Borromean windows of AAABB and its parts, in Gaussian wells

Particles move in the three-dimensional continuum at zero total momentum, with H = Σkᵢpᵢ² + gΣxᵢⱼ v(rᵢⱼ), p = −i∇ and v(r) = −exp(−r²). Here k = ħ²/2m is 1/5 for A and 1 for B, and x is 0.17 for AA, 1 for AB and 0 for BB. Like particles are bosons. For AAA, AAB, ABB, AAAB, AABB and AAABB, numbered as written, bound the critical g above which H has negative spectrum. Which can be bound while none of their parts is?

Bounds are rounded outwards (lower ones down, upper ones up), which can only narrow a proved window. The table's ratios come from the printed bounds, and are also rounded outwards.

Counting nodes at zero energy shows that p² + gv first binds at g₀ ∈ [2.684, 2.6841]. So a pair binds at g₀(kᵢ + kⱼ)/x, which is in [6.315, 6.316] for AA and [3.220, 3.221] for AB.
If the kinetic energy T is at least Σaᵢⱼpᵢⱼ², with each pᵢⱼ conjugate to rᵢⱼ, then H ≥ 0 for g ≤ g₀ min(a/x). The naive shares (kᵢ + kⱼ)/(number of bodies − 1) drop each pair's overall motion, and Hall and Post's (kᵢ + kⱼ)(mᵢ + mⱼ)/Σm do not. Better still, take a simplex with squared edges Dᵢⱼ, put (Dⱼₗ − Dᵢₗ)/2Dᵢⱼ of each spectator's pₗ into pᵢⱼ, match T whenever pᵢ = −pⱼ and the rest vanish, and tune D until a is nearly proportional to x. Shares and their equations are exact rationals, used unrounded, and decimals of a/x are rounded down. In the other direction, a trial state has negative energy above g = ⟨T⟩/⟨−Σxv⟩.

AAA. For AA, the naive a/x = 20/17 gives 3.157, and Hall and Post's 1.568 gives 4.208. A Gaussian with ⟨r²⟩ ≈ 3.00 has ⟨T⟩ ≤ 0.6001 and ⟨Σxv⟩ ≤ −0.09815, so its energy is negative from g = 6.115.

AAB. For AA and AB, the naive a/x = (20/17, 3/5) gives 1.610, and Hall and Post's (2.139, 0.6545) gives 1.756. Edges D₁₂ = 24 and D₁₃ = 31 give p₁₂ = (p₁ − p₂)/2 and p₁₃ = (p₁ − p₃)/2 + (7/62)p₂. Matching needs
a₁₂ + 0.2997 a₁₃ ≈ 0.4
(1/4) a₁₂ + 1.3757 a₁₃ ≈ 1.2
so T = 0.14656 p₁₂² + 0.84568 (p₁₃² + p₂₃²). Now a/x ≥ (0.8621, 0.8456), and nothing binds up to 2.269. A Gaussian with ⟨r²⟩ ≈ (2.43, 3.07) has ⟨T⟩ ≤ 1.376 and ⟨Σxv⟩ ≤ −0.4160, so its energy is negative from g = 3.308.

ABB. For AB, the naive a/x = 3/5 gives 1.610, and Hall and Post's 36/35 gives 2.760. Edges D₁₂ = 35 and D₂₃ = 64 give p₁₂ = (p₁ − p₂)/2 + (29/70)p₃ and p₂₃ = (p₂ − p₃)/2. Matching needs
(1234/1225) a₁₂ + (1/4) a₂₃ = 6/5
(2048/1225) a₁₂ + a₂₃ = 2
so T = (1715/1444) (p₁₂² + p₁₃²) + (26/1805) p₂₃². Now a/x ≥ 1.187, and nothing binds up to 3.185. A Gaussian with ⟨r²⟩ ≈ (3.00, 5.50) has ⟨T⟩ ≤ 1.788 and ⟨Σxv⟩ ≤ −0.3848, so its energy is negative from g = 4.647.

AAAB. For AA and AB, the naive a/x = (0.7843, 2/5) gives 1.073, and Hall and Post's (25/17, 9/20) gives 1.207. Edges D₁₂ = 23 and D₁₄ = 28 give p₁₂ = (p₁ − p₂)/2 and p₁₄ = (p₁ − p₄)/2 + (5/56)(p₂ + p₃). Matching needs
(3/2) a₁₂ + 0.3374 a₁₄ ≈ 0.4
(1/2) a₁₂ + 1.6945 a₁₄ ≈ 1.2
so T ≈ 0.1150 (p₁₂² + p₁₃² + p₂₃²) + 0.6742 (p₁₄² + p₂₄² + p₃₄²). Now a/x ≥ (0.6766, 0.6742), and nothing binds up to 1.809. A Gaussian with ⟨r²⟩ ≈ (2.58, 3.10) has ⟨T⟩ ≤ 1.771 and ⟨Σxv⟩ ≤ −0.6730, so its energy is negative from g = 2.632.

AABB. For AA and AB, the naive a/x = (0.7843, 2/5) gives 1.073, and Hall and Post's (1.960, 3/5) gives 1.610. Edges D₁₂ = 46, D₁₃ = 77 and D₃₄ = 125 give p₁₂ = (p₁ − p₂)/2, p₁₃ = (p₁ − p₃)/2 + (31/154)p₂ + (24/77)p₄ and p₃₄ = (p₃ − p₄)/2. Matching needs
a₁₂ + 0.3569 a₁₃ ≈ 0.4
(1/4) a₁₂ + 1.5395 a₁₃ + (1/4) a₃₄ ≈ 1.2
2.6354 a₁₃ + a₃₄ ≈ 2
so T ≈ 0.1294 p₁₂² + 0.7581 (p₁₃² + p₁₄² + p₂₃² + p₂₄²) + 0.002025 p₃₄². Now a/x ≥ (0.7613, 0.7581), and nothing binds up to 2.034. A Gaussian with ⟨r²⟩ ≈ (1.92, 3.10, 5.00) has ⟨T⟩ ≤ 2.357 and ⟨Σxv⟩ ≤ −0.7951, so its energy is negative from g = 2.965.

AAABB. For AA and AB, the naive a/x = (10/17, 3/10) gives 0.805, and Hall and Post's (1.384, 0.4235) gives 1.136. Edges D₁₂ = 59, D₁₄ = 90 and D₄₅ = 136 give p₁₂ = (p₁ − p₂)/2, p₁₄ = (p₁ − p₄)/2 + (31/180)(p₂ + p₃) + (23/90)p₅ and p₄₅ = (p₄ − p₅)/2. Matching needs
(3/2) a₁₂ + 0.4298 a₁₄ ≈ 0.4
(1/2) a₁₂ + 1.9774 a₁₄ + (1/4) a₄₅ ≈ 1.2
3.4252 a₁₄ + a₄₅ ≈ 2
so T ≈ 0.1006 (p₁₂² + p₁₃² + p₂₃²) + 0.5795 (p₁₄² + p₁₅² + p₂₄² + p₂₅² + p₃₄² + p₃₅²) + 0.01512 p₄₅². Now a/x ≥ (0.5919, 0.5794), and nothing binds up to 1.555. A Gaussian with ⟨r²⟩ ≈ (2.12, 3.14, 4.71) has ⟨T⟩ ≤ 2.821 and ⟨Σxv⟩ ≤ −1.239, so its energy is negative from g = 2.277.

Sums of correlated Gaussians (their number and time in brackets) give upper bounds. A cluster also has negative spectrum once any part of it does, which gives the better upper bound 3.221 for ABB (from AB). The last column is the critical g relative to the g at which one of the cluster's pairs first binds, so it is at most 1.
cluster | critical g ≥ | ≤, small basis | ≤, large basis | ratio
AAA | 4.208 | 5.018 (8, 0.2 s) | 5.014 (32, 2.4 s) | [0.666, 0.794]
AAB | 2.269 | 2.707 (8, 0.1 s) | 2.699 (32, 0.9 s) | [0.704, 0.839]
ABB | 3.185 | 3.231 (8, 0.1 s) | 3.223 (32, 0.7 s) | [0.988, 1.000]
AAAB | 1.809 | 2.280 (6, 0.3 s) | 2.271 (28, 4.0 s) | [0.561, 0.706]
AABB | 2.034 | 2.473 (10, 0.4 s) | 2.467 (48, 7.6 s) | [0.631, 0.767]
AAABB | 1.555 | 1.994 (6, 0.7 s) | 1.987 (28, 13 s) | [0.482, 0.618]
AAA is bound with no bound part for 5.014 < g ≤ 6.315. AAB is bound with no bound part for 2.699 < g ≤ 3.220. For ABB no window below the pair's 3.220 is proved. AAAB has negative spectrum before any pair does, but AAB is only excluded up to 2.269, so which of them binds first is undecided. AABB has negative spectrum before any pair does, but AAB is only excluded up to 2.269, so which of them binds first is undecided. AAABB has negative spectrum before any pair does, but AAAB is only excluded up to 1.809, so which of them binds first is undecided.